Bounds on the spin states of a dimer of edge-sharing t₂g ions with nine electrons

The cluster has six orbitals and nine electrons, with model parameters in eV:
- ion A: orbitals xz, yz and xy at ε = 0; U = 3, J = 0.7
- ion B: orbitals xz, yz and xy at ε = −1; U = 3, J = 0.7
Each atom has Σ εᵢnᵢ + U Σ nᵢ↑nᵢ↓, plus Kanamori's (U − 5J/2)nᵢnⱼ − 2J Sᵢ·Sⱼ + J(c†ᵢ↑c†ᵢ↓cⱼ↓cⱼ↑ + h.c.) for each pair of its orbitals. The hopping −t Σσ (c†ᵢσ cⱼσ + h.c.) has t = 0.6 for A(xy)–B(xy); t = −0.2 for A(xz)–B(yz) and A(yz)–B(xz).

E(S) is this finite model's lowest energy with total spin S, measured from 19.9 eV, the rounded minimum without hopping. Which spin is lowest, and how much of the Hilbert space does a proof need?

Bounds are rounded outwards (lower ones down, upper ones up, after a tiny safety margin that can shift even round values). Differences and percentages come from the printed numbers.

Write n(s) for an atom with n electrons and spin s. The atomic multiplets used below are
- A: 3(3/2) at 2.7; 3(1/2) at 4.8 and 6.2; 4(1) at 8.9; 4(0) at 10.3 and 12.4; 5(1/2) at 16; 6(0) at 24
- B: 3(3/2) at −0.3; 3(1/2) at 1.8 and 3.2; 4(1) at 4.9; 4(0) at 6.3 and 8.4; 5(1/2) at 11; 6(0) at 18

Sort the states of spin S into classes by the multiplet on each atom. If a state's parts have lengths xₖ, then ⟨H⟩ ≥ Σ fₖxₖ² − 2Σ τₖₗxₖxₗ, where fₖ is class k's atomic energy and τₖₗ, for l < k, is the norm of the hopping between two classes. So this comparison matrix's lowest eigenvalue bounds E(S) from below. H also conserves the parity of the electron count in each of {A(xz), B(yz)}, {A(yz), B(xz)} and {A(xy), B(xy)}, so each parity sector can have its own matrix, and E(S) is at least the least of their bounds. Numerically a lowest state lies in (odd, even, even) for S = 1/2 and (odd, odd, odd) for S = 3/2. There the matrix has 10 classes for S = 1/2 and four classes for S = 3/2.

class | A B | f | τ to earlier rows, S = 1/2 | τ to earlier rows, S = 3/2 | x² at the bound, S = 3/2 | true weight
1 | 4(1) 5(1/2) | 0 | – | – | 0.698 | 0.716
2 | 3(3/2) 6(0) | 0.8 | no such state | 0.663 to 1 | 0.149 | 0.145
3 | 5(1/2) 4(1) | 1 | 0.100 to 1 | 0.712 to 1 | 0.150 | 0.137
4 | 4(0) 5(1/2) | 1.4 | 0.633 to 3 | no such state | – | –
5 | 5(1/2) 4(0) | 2.4 | 0.633 to 1, 0.422 to 4 | no such state | – | –
6 | 3(1/2) 6(0) | 2.9 | 0.548 to 1, 0.374 to 4 | no such state | – | –
7 | 4(0) 5(1/2) | 3.5 | 0.447 to 3, 0.275 to 5 | no such state | – | –
8 | 6(0) 3(3/2) | 3.8 | no such state | 0.663 to 3 | 0.003 | 0.002
9 | 3(1/2) 6(0) | 4.3 | 0.548 to 1, 0.337 to 4, 0.163 to 7 | no such state | – | –
10 | 5(1/2) 4(0) | 4.5 | 0.447 to 1, 0.275 to 4, 0.0667 to 7 | no such state | – | –
11 | 6(0) 3(1/2) | 5.9 | 0.548 to 3, 0.374 to 5 | no such state | – | –
12 | 6(0) 3(1/2) | 7.3 | 0.548 to 3, 0.337 to 5, 0.163 to 10 | no such state | – | –

With their entries unrounded, the matrices' lowest eigenvalues are at least −0.416 and −0.637. Next, keep all states below a cut in f. Alone they give an upper bound. Keeping their coupling to the rest, whose own block is replaced by floors from its comparison matrix, gives a lower bound. For S = 3/2 the cuts keep 10, 19 and 20 of 20 states. The last row is a verified diagonalization, and the others took 0.09 s in all.

method | E(1/2) | E(3/2)
classes by charge alone | ≥ −0.761 | ≥ −0.637
classes by multiplet | ≥ −0.601 | ≥ −0.637
classes by multiplet and parity | ≥ −0.420 | ≥ −0.637
cut at 1 eV | [−0.420, 0.001] | [−0.583, −0.374]
cut at 3 eV | [−0.365, −0.272] | [−0.569, −0.561]
cut at 6 eV | [−0.364, −0.361] | [−0.569, −0.568]
all states | [−0.3634, −0.3633] | [−0.5683, −0.5682]

For S = 3/2 the multiplet bound in the sector shown misses the last row's upper end by 0.0688 eV, or 12% of |E(3/2)|, which measures the gain from hopping. Making the true state's couplings between classes all negative changes nothing, so the slack comes from its parts not attaining the norms and floors. The ground state is a quartet, and the doublet is 204.8 to 205.0 meV higher. Given its upper bound, the rows down to classes by multiplet and parity already exclude the other spin shown.

With every hopping scaled, the bound by multiplet and parity and a numerical eigenvector give these brackets.

factor | E(1/2) | E(3/2) | width/|E(3/2)|
0.25 | [−0.0250, −0.0231] | [−0.0620, −0.0540] | 15%
0.5 | [−0.1019, −0.0922] | [−0.216, −0.189] | 14%
1.5 | [−0.929, −0.783] | [−1.115, −0.999] | 12%
2 | [−1.564, −1.302] | [−1.616, −1.450] | 11%